Bounds on the magnetization curve of the spin-1 Heisenberg antiferromagnet on the Union Jack lattice, J = (1, 1)

Spins 1 sit on the infinite Union Jack lattice (the dual of the tiling 4.8²). Its 2D cell has two sites (A, B), and A(1,0) is A shifted by (1,0) cells. Each cell's six bonds form two symmetry classes:
class 1, J₁ = 1: A–A(1,0), A–A(0,1) (making a connected net)
class 2, J₂ = 1: A–B, A–B(1,0), A–B(0,−1), A–B(1,−1) (making a connected net)
H = Σ J Sᵢ·Sⱼ − h Σ Sᶻᵢ counts each bond once, with ħ = 1. Bound the ground-state energy per site e at every h ≥ 0, and the field h* at which all spins become polarized.

Decimal bounds and ranges are rounded outwards (lower ends down, upper ends up). Gaps come from the rounded bounds.

Let c₁, c₂ be the mean of ⟨S·S⟩ over each class, and m that of ⟨Sᶻ⟩, which by site letter is m = (1/2)m(A) + (1/2)m(B). Then e = c₁ + 2c₂ − hm. A piece with total spin T has Tᶻ ≤ T, so any rising line under its levels, plotted against T, is an operator inequality in Tᶻ. Averaged over the piece's symmetry copies, it holds for these means in any state. S₁, S₂, … are a piece's spins as listed, and a sum of spins shares its letter with its quantum number.

The bond A–A(1,0) has levels −2, −1, 1 at T = 0, 1, 2, so c₁ ≥ max[−2, 2m(A) − 2, 4m(A) − 3].
The bond A–B likewise gives c₂ ≥ max[−2, m(A) + m(B) − 2, 2m(A) + 2m(B) − 3].
(a) On the triangle {A, B, A(0,1)}, T = S₁+S₂+S₃ gives S₁·S₂ + S₁·S₃ + S₂·S₃ = (1/2)T(T+1) − 3. Its lowest level for each T is −3, −2, 0, 3 at T = 0, 1, 2, 3, and Tᶻ averages to 2m(A) + m(B). So
  c₁ + 2c₂ ≥ max[−3, 2m(A) + m(B) − 3, 4m(A) + 2m(B) − 4, 6m(A) + 3m(B) − 6].
(b) On the square pyramid {B, A, A(−1,1), A(−1,0), A(0,1)}, K = S₂+S₃, L = S₄+S₅, M = K+L and T = S₁+M give 2S₁·M + K·L = T(T+1) − (1/2)M(M+1) − (1/2)L(L+1) − (1/2)K(K+1) − 2. Its lowest level for each T is −9, −9, −8, −6, 2, 12 at T = 0, 1, 2, 3, 4, 5, and Tᶻ averages to 4m(A) + m(B). So
  4c₁ + 8c₂ ≥ max[−9, 4m(A) + m(B) − 10, 8m(A) + 2m(B) − 12, 32m(A) + 8m(B) − 30, 40m(A) + 10m(B) − 38].

Minimizing e under these, with c₁ ≤ 1, c₂ ≤ 1, |m(A)| ≤ 1 and |m(B)| ≤ 1, gives a broken line:
h | optimal c₁, c₂ | optimal m(A), m(B) | e ≥
0 to 4 | 0, −9/8 | −1/8, 1 | −9/4 − (7/16)h
4 to 8 | 0, −1 | 0, 1 | −2 − (1/2)h
8 to 12 | 0, 0 | 1/2, 1 | −(3/4)h
above 12 | 1, 1 | 1, 1 | 3 − h
As e is concave in h, and its slope is at least −1, only the corners need proof, each by a positive combination of the inequalities:
  h = 0: e = (c₁ + 2c₂) ≥ −9/4
  h = 4: e = (−m(B)) + (c₁ + 2c₂ − 2m(A) − m(B)) ≥ −1 − 3 = −4
  h = 8: e = 2(−m(B)) + (c₁ + 2c₂ − 4m(A) − 2m(B)) ≥ −2 − 4 = −6
  h = 12: e = 3(−m(B)) + (c₁ + 2c₂ − 6m(A) − 3m(B)) ≥ −3 − 6 = −9

Trial states give upper bounds. In the cone state the spins have azimuth 0° at A, 180° at B in every cell, and one polar angle θ. So e ≤ −sin²θ + 3 cos²θ − h cos θ, which is least at cos θ = (1/8)h, up to 1.
State 1 has A down and the rest up: c₁ = 1, c₂ = −1 and m = 0, so e ≤ −1.
State 2 has all spins up: c₁ = 1, c₂ = 1 and m = 1, so e ≤ 3 − h.

The pieces are added one at a time below. Gaps are relative to 1.000, the size of the trial energy at h = 0. The last column is what the inequalities allow once e is at most the trial energy, before that is rounded.
h | e ≥ from bonds | with (a) | with (b) | e ≤ | gap | m over its saturated value
0 | −6.000 | −3.000 | −2.250 | −1.000 (state 1) | 125% | ≤ 0.63
2 | −6.000 | −3.500 | −3.125 | −1.250 (cone) | 188% | ≤ 0.78
4 | −6.000 | −4.000 | −4.000 | −2.000 (cone) | 200% | ≤ 0.88
6 | −7.000 | −5.000 | −5.000 | −3.250 (cone) | 175% | 0.16 to 0.96
8 | −8.000 | −6.000 | −6.000 | −5.000 (state 2) | 100% | 0.34 to 1.00
10 | −9.000 | −7.500 | −7.500 | −7.000 (state 2) | 50% | 0.50 to 1.00

Above h = 12 the lower bound equals the polarized state's energy, so h* ≤ 12. The cone is lower than that state up to h = 8. Small tilts εu, with u = 1, 0 on A, B and reversed with each step along the first or second axis, do better. As Σ(uᵢ − uⱼ)² is 8 and 4 by class, they change a cell's energy by ε²/2 times hΣSᵢuᵢ² − ΣJSᵢSⱼ(uᵢ − uⱼ)² = h − 12, which is negative for h < 12. So h* = 12 exactly.